Ising model on the checkerboard lattice, with J₁, J₂, J₃, J₄ and J₅

The infinite checkerboard lattice consists of the integer points (x, y) with x + y odd, with metric R² = x² + y². Only symmetries that also keep the grid of points with x and y both even count. Each site has a spin σ = ±1, and H = Σ J σᵢσⱼ, counting each pair once, with couplings labelled by symmetry class.

class | R² | example | pairs per site
1 | 2 | (1,0) to (0,1) | 2
2 | 4 | (−1,0) to (1,0) | 1
3 | 8 | (−1,0) to (1,2) | 2
4 | 10 | (3,0) to (0,1) | 4
5 | 16 | (−3,0) to (1,0) | 1

Bound the ground-state energy per site, E₀, for (J₁, J₂, J₃, J₄, J₅) = (−4, 1, 1, 4, 2), (−3, −1, 1, −1, 1), (4, −2, 2, −3, −4), (−20, 3, 10, 11, −8), (5, 4, 3, 2, 1), (12, −6, 13, 4, 10), (4, 1, −1, −1, 1) and (3, 1, 1, 1, 3).

With spatial averages C = ⟨σᵢσⱼ⟩, the energy per site is E = 2J₁C₁ + J₂C₂ + 2J₃C₃ + 4J₄C₄ + J₅C₅. An inequality that holds in every state of a small cluster can be averaged over all the cluster's symmetry images. That makes it a linear constraint on these moments in any configuration, periodic or not. Below, a, b, c, … are the values on a cluster's sites, in order, and brackets give the classes of their pairs. Each step adds a constraint that the last optimum violates, and minimizes E again. The steps were picked from a wider search, with the final certificate known.

For (−4, 1, 1, 4, 2), E = −8C₁ + C₂ + 2C₃ + 16C₄ + 2C₅. Term by term, E ≥ −29 at the moments (C₁, C₂, C₃, C₄, C₅) = (1, −1, −1, −1, −1).
On the straight row a (0,−1), b (1,0), c (2,1) [ab, bc in class 1; ac in 3], ⟨(a−b+c)²⟩ = 3 − 4C₁ + 2C₃ ≥ 1, as the sum is odd, so L₁ = 1 − 2C₁ + C₃ ≥ 0. It was −2 at the last optimum; now linear programming gives E ≥ −25 at (1, −1, 1, −1, −1).
On the triangle a (0,−1), b (3,0), c (0,1) [ac in 2; ab, bc in 4], (a+b+c)² ≥ 1 gives L₂ = 1 + C₂ + 2C₄ ≥ 0. It was −2; now E ≥ −23 at (1, 1, 1, −1, −1).
On (1,0), (3,0), (0,1) [ac in 1; ab in 2; bc in 4], (b+c−a)² ≥ 1 gives L₃ = 1 − C₁ − C₂ + C₄ ≥ 0. It was −2; now E ≥ −43/3 at (0, 1/3, −1, −2/3, −1).
On (−3,0), (1,0), (0,1) [bc in 1; ac in 4; ab in 5], (a+b+c)² ≥ 1 gives L₄ = 1 + C₁ + C₄ + C₅ ≥ 0. It was −2/3; now E ≥ −14 at (1/2, 0, 0, −1/2, −1).
The certificate is E + 14 = 2L₁ + (11/2)L₂ + (9/2)L₃ + (1/2)L₄ + (3/2)(1 + C₅), in which no term is negative. From above, a search of periodic cells suggests σ = −1 only where x − y ≡ 1, 3 mod 8 (8-site cell). Per cell 4 of 16, 4 of 8, 8 of 16, 24 of 32 and 8 of 8 pairs are antiparallel, which matches the optimum, so E₀ = −14.
Relative to the ordering energy (a uniformly random configuration’s energy minus this one’s), 14, the gap went 107%, 79%, 64%, 2.4%, 0, and dropping one constraint reopens it to 26% (L₁), 79% (L₂), 64% (L₃) or 2.4% (L₄). For general couplings the multipliers are 2J₃ on L₁, (J₂ + 2J₄ − J₁ − 2J₃)/2 on L₂, (2J₄ − J₁ − J₂ − 2J₃)/2 on L₃, (3J₁ − J₂ + 6J₃ + 2J₄)/2 on L₄ and (J₂ + 2J₅ − 3J₁ − 6J₃ − 2J₄)/2 on (1 + C₅). Varying J₃ alone, the proof holds for 5/6 ≤ J₃ ≤ 3/2.

For (−3, −1, 1, −1, 1), E = −6C₁ − C₂ + 2C₃ − 4C₄ + C₅. With L₁ to L₄, E ≥ −10 at (1, 1, 1, 1, −1).
On (−1,0), (3,0), (1,2) [ac, bc in 3; ab in 5], (a+b−c)² ≥ 1 gives L₅ = 1 − 2C₃ + C₅ ≥ 0. It was −2; now E ≥ −9 at (1/2, 1, 0, 1, −1).
On the sites of L₃, (a−b+c)² ≥ 1 gives L₆ = 1 + C₁ − C₂ − C₄ ≥ 0. It was −1/2; now E ≥ −17/2 at (1/2, 1/2, 0, 1, −1).
On the sites of L₂, (a−b+c)² ≥ 1 gives L₇ = 1 + C₂ − 2C₄ ≥ 0. It was −1/2; now E ≥ −8 at (1, 1, 1, 1, 1).
The certificate is E + 8 = 4L₁ + L₅ + 2L₆ + L₇. Take σ = +1 everywhere. Per cell 0 of 4, 0 of 2, 0 of 4, 0 of 8 and 0 of 2 pairs are antiparallel, which matches the optimum, so E₀ = −8.
Relative to the ordering energy, 8, the gap went 25%, 13%, 6.3%, 0, and dropping one constraint reopens it to 75% (L₁), 25% (L₅), 13% (L₆) or 6.3% (L₇). For general couplings the multipliers are 2J₃ + 2J₅ on L₁, J₅ on L₅, 2J₁ + 4J₃ + 4J₅ on L₆, 2J₁ + J₂ + 4J₃ + 4J₅ on L₇ and −6J₁ − 2J₂ − 12J₃ − 4J₄ − 12J₅ on (1 − C₄). Varying J₂ alone, the proof holds for −2 ≤ J₂ ≤ −1.

For (4, −2, 2, −3, −4), E = 8C₁ − 2C₂ + 4C₃ − 12C₄ − 4C₅. With L₁ to L₇, E ≥ −58/3 at (−1, −1/3, −1, 1/3, 1).
On (0,−1), (3,0), (1,2) [bc in 3; ab, ac in 4], (b+c−a)² ≥ 1 gives L₈ = 1 + C₃ − 2C₄ ≥ 0. It was −2/3; now E ≥ −50/3 at (−1, −1/3, −1/3, 1/3, 1).
On the sites of L₄, (b+c−a)² ≥ 1 gives L₉ = 1 + C₁ − C₄ − C₅ ≥ 0. It was −4/3; now E ≥ −12 at (−1, 0, −1, 0, 0).
On the sites of L₁, (a+b+c)² ≥ 1 gives L₁₀ = 1 + 2C₁ + C₃ ≥ 0. It was −2; now E ≥ −10 at (−1/2, 0, 0, 1/2, 0).
The certificate is E + 10 = 2L₆ + 3L₈ + 4L₉ + L₁₀. Take σ = −1 only where y ≡ 0 mod 3 (6-site cell). Per cell 8 of 12, 2 of 6, 8 of 12, 8 of 24 and 2 of 6 pairs are antiparallel, and the moments are (−1/3, 1/3, −1/3, 1/3, 1/3), so E₀ = −10.
Relative to the ordering energy, 10, the gap went 93%, 67%, 20%, 0, and dropping one constraint reopens it to 27% (L₆), 40% (L₈), 40% (L₉) or 20% (L₁₀). The simpler choice of σ = +1 everywhere has moments (1, 1, 1, 1, 1), so the certificate's nonzero term is L₁₀ = 4, and it lies 4 above the lower bound.

For (−20, 3, 10, 11, −8), E = −40C₁ + 3C₂ + 20C₃ + 44C₄ − 8C₅. With L₁ to L₁₀, E ≥ −169/3 at (0, 1/3, −1, −2/3, 1).
On the sites of L₄, (a−b+c)² ≥ 1 gives L₁₁ = 1 − C₁ + C₄ − C₅ ≥ 0. It was −2/3; now E ≥ −51 at (0, 1/3, −1, −2/3, 1/3).
On the sites of L₈, (a+b+c)² ≥ 1 gives L₁₂ = 1 + C₃ + 2C₄ ≥ 0. It was −4/3; now E ≥ −42 at (1/2, 0, 0, −1/2, 0).
On a (0,−1), b (−1,0), c (1,0), d (3,0), e (0,1) [ab, ac, be, ce in 1; ae, bc, cd in 2; ad, de in 4; bd in 5], ⟨(a−b−c+d+e)²⟩ = 5 − 8C₁ + 2C₂ + 4C₄ − 2C₅ ≥ 1, so L₁₃ = 2 − 4C₁ + C₂ + 2C₄ − C₅ ≥ 0. It was −1; now E ≥ −109/3 at (1/3, 1/3, −1/3, −1/3, 1/3).
The certificate is E + 109/3 = (37/6)L₁ + (8/3)L₃ + (7/3)L₁₁ + (83/6)L₁₂ + (17/3)L₁₃. Take σ = −1 only where y ≡ 0, 1, 2 mod 6 (6-site cell). Per cell 4 of 12, 2 of 6, 8 of 12, 16 of 24 and 2 of 6 pairs are antiparallel, which matches the optimum, so E₀ = −109/3.
Relative to the ordering energy, 109/3, the gap went 55%, 40%, 16%, 0, and dropping one constraint reopens it to 19% (L₁), 7.3% (L₃), 3.2% (L₁₁), 40% (L₁₂) or 16% (L₁₃). As C₄ = −1/3 − (1/3)L₁ + (1/6)L₃ − (1/6)L₁₁ + (1/3)L₁₂ + (1/6)L₁₃, any configuration within ε of E₀ has −1/3 − (1/14)ε ≤ C₄ ≤ −1/3 + (1/16)ε.

For (5, 4, 3, 2, 1), E = 10C₁ + 4C₂ + 6C₃ + 8C₄ + C₅. With L₁ to L₁₃, E ≥ −11 at (0, −1, −1, 0, −1).
On the sites of L₅, (a+b+c)² ≥ 1 gives L₁₄ = 1 + 2C₃ + C₅ ≥ 0. It was −2; now E ≥ −49/5 at (−2/5, −1, −1/5, 0, −3/5).
On (−1,0), (1,0), (0,1) [ac, bc in 1; ab in 2], (a+b+c)² ≥ 1 gives L₁₅ = 1 + 2C₁ + C₂ ≥ 0. It was −4/5; now E ≥ −29/3 at (−1/3, −1/3, −1/3, −1/3, −1/3).
On a (0,−1), b (−1,0), c (1,0), d (3,0), e (2,1) [ab, ac, ce, de in 1; bc, cd in 2; ae in 3; ad, be in 4; bd in 5], ⟨(a+b+c+d+e)²⟩ = 5 + 8C₁ + 4C₂ + 2C₃ + 4C₄ + 2C₅ ≥ 1, so L₁₆ = 2 + 4C₁ + 2C₂ + C₃ + 2C₄ + C₅ ≥ 0. It was −4/3; now E ≥ −9 at (0, −1, −1, 0, 1).
The certificate is E + 9 = L₁₀ + 2L₁₂ + 2L₁₆ + (1 + C₃) + (1 − C₅). Take σ = −1 only at (1,0), (0,1), (2,1), (1,2), with periods (4,0), (0,4) (8-site 2×2 cell). Per cell 8 of 16, 8 of 8, 16 of 16, 16 of 32 and 0 of 8 pairs are antiparallel, which matches the optimum, so E₀ = −9.
Relative to the ordering energy, 9, the gap went 22%, 8.9%, 7.4%, 0, and dropping one constraint reopens it to 2.8% (L₁₀), 5.6% (L₁₂) or 7.4% (L₁₆). As C₄ = (1/2)L₁₂ − (1/2)(1 + C₃), any configuration within ε of E₀ has −(1/2)ε ≤ C₄ ≤ (1/4)ε.

For (12, −6, 13, 4, 10), E = 24C₁ − 6C₂ + 26C₃ + 16C₄ + 10C₅. With L₁ to L₁₆, E ≥ −94/3 at (−1/3, 1, −1/3, −1/3, −1/3).
On (−1,0), (1,0), (3,0) [ab, bc in 2; ac in 5], (a−b+c)² ≥ 1 gives L₁₇ = 1 − 2C₂ + C₅ ≥ 0. It was −4/3; now E ≥ −82/3 at (−1/3, 1/3, −1/3, −1/3, −1/3).
On a (0,−1), b (−1,0), c (3,0), d (2,1), e (1,2) [ab, cd, de in 1; ad, be, ce in 3; ac, ae, bd in 4; bc in 5], ⟨(a+b+c+d+e)²⟩ = 5 + 6C₁ + 6C₃ + 6C₄ + 2C₅ ≥ 1, so L₁₈ = 2 + 3C₁ + 3C₃ + 3C₄ + C₅ ≥ 0. It was −4/3; now E ≥ −22 at (0, 1, −1, 0, 1).
The certificate is E + 22 = L₆ + 3L₈ + (7/3)L₁₇ + (23/3)L₁₈ + (1/3)(1 − C₂). Take σ = −1 only at (1,0), (3,0), (0,1), (0,3), with periods (4,0), (0,4) (8-site 2×2 cell). Per cell 8 of 16, 0 of 8, 16 of 16, 16 of 32 and 0 of 8 pairs are antiparallel, which matches the optimum, so E₀ = −22.
Relative to the ordering energy, 22, the gap went 42%, 24%, 0, and dropping one constraint reopens it to 2.6% (L₁₇) or 24% (L₁₈). Dropping just L₆ or L₈ costs nothing. For general couplings the multipliers are (3J₁ − 2J₃ − 2J₄)/2 on L₆, (2J₃ − J₁ − 2J₄)/2 on L₈, (6J₅ − J₁ − 2J₃ − 2J₄)/6 on L₁₇, (J₁ + 2J₃ + 2J₄)/6 on L₁₈ and (10J₃ + 10J₄ − 7J₁ − 6J₂ − 12J₅)/6 on (1 − C₂). Varying J₄ alone, the proof holds for 19/5 ≤ J₄ ≤ 5.

For (4, 1, −1, −1, 1), E = 8C₁ + C₂ − 2C₃ − 4C₄ + C₅. With L₁ to L₁₈, E ≥ −7 at (−1/2, 0, 1/2, 1/2, 0).
The certificate is E + 7 = L₅ + (5/2)L₆ + (3/4)L₇ + (11/4)L₁₅. Take σ = −1 only where 3x + y ≡ 1, 3 mod 8 (8-site cell). Per cell 12 of 16, 4 of 8, 8 of 16, 8 of 32 and 8 of 8 pairs are antiparallel, and the moments are (−1/2, 0, 0, 1/2, −1), so E₀ = −7.
Relative to the ordering energy, 7, dropping one constraint reopens the gap to 29% (L₅), 24% (L₆), 6.1% (L₇) or 22% (L₁₅). The simpler choice of σ = −1 only where x ≡ 1 mod 2 (2-site cell) has moments (−1, 1, 1, −1, 1), so the certificate's nonzero term is L₇ = 4, and it lies (3/4)·4 = 3 above the lower bound.

For (3, 1, 1, 1, 3), E = 6C₁ + C₂ + 2C₃ + 4C₄ + 3C₅. With L₁ to L₁₈, E ≥ −30/7 at (−3/7, 1/7, −1/7, 1/7, −5/7).
On a (1,−2), b (0,−1), c (2,−1), d (−1,0), e (1,0), f (3,0), g (−2,1), k (0,1), l (2,1), m (−1,2), o (1,2), p (0,3), add these lines, whose means follow the arrows:
  6bd + 4(ab + dg) + 2lo + ac + cf + el + fl + gm + ko + mp + op → 24C₁
  −2(ef + kp) − 3(bk + de) → −10C₂
  5(ad + bg) + 3(af + gp) + bl + do + fo + lp → 20C₃
  2(ep + fk) + bf + bm + bo + cd + dl + dp − (ak + eg) → 8C₄
  5(bp + df) → 10C₅
  bc + dm + eo + kl − 2(ae + gk) → 0, in a further class 2′, with R² = 4
  2ag − 2fp → 0, in a further class 6, with R² = 18
Over 2¹² states the least sum is −20, so L₁₉ = 10 + 12C₁ − 5C₂ + 10C₃ + 4C₄ + 5C₅ ≥ 0. It was −2/7; now E ≥ −64/15 at (−7/15, 1/5, −1/15, 1/15, −3/5).
The certificate is E + 64/15 = (5/3)L₄ + (11/15)L₁₆ + (1/15)L₁₇ + (1/5)L₁₈ + (1/15)L₁₉. Take σ = −1 only where 4x − y ≡ 0, 1, 2, 3, 4, 8, 9, 10, 11, 12, 17, 19, 21, 23, 25 mod 30 (30-site cell). Per cell 44 of 60, 12 of 30, 32 of 60, 56 of 120 and 24 of 30 pairs are antiparallel, which matches the optimum, so E₀ = −64/15.
Relative to the ordering energy, 64/15, the gap went 0.45%, 0, and dropping one constraint reopens it to 9.4% (L₄), 7.1% (L₁₆), 4.5% (L₁₈) or 0.45% (L₁₉). Dropping just L₁₇ costs nothing. As C₄ = 1/15 − (7/6)L₄ + (17/30)L₁₆ + (37/30)L₁₇ + (7/10)L₁₈ − (4/15)L₁₉, any configuration within ε of E₀ has 1/15 − 4ε ≤ C₄ ≤ 1/15 + (37/2)ε.

The searches whose results were kept took 1 s.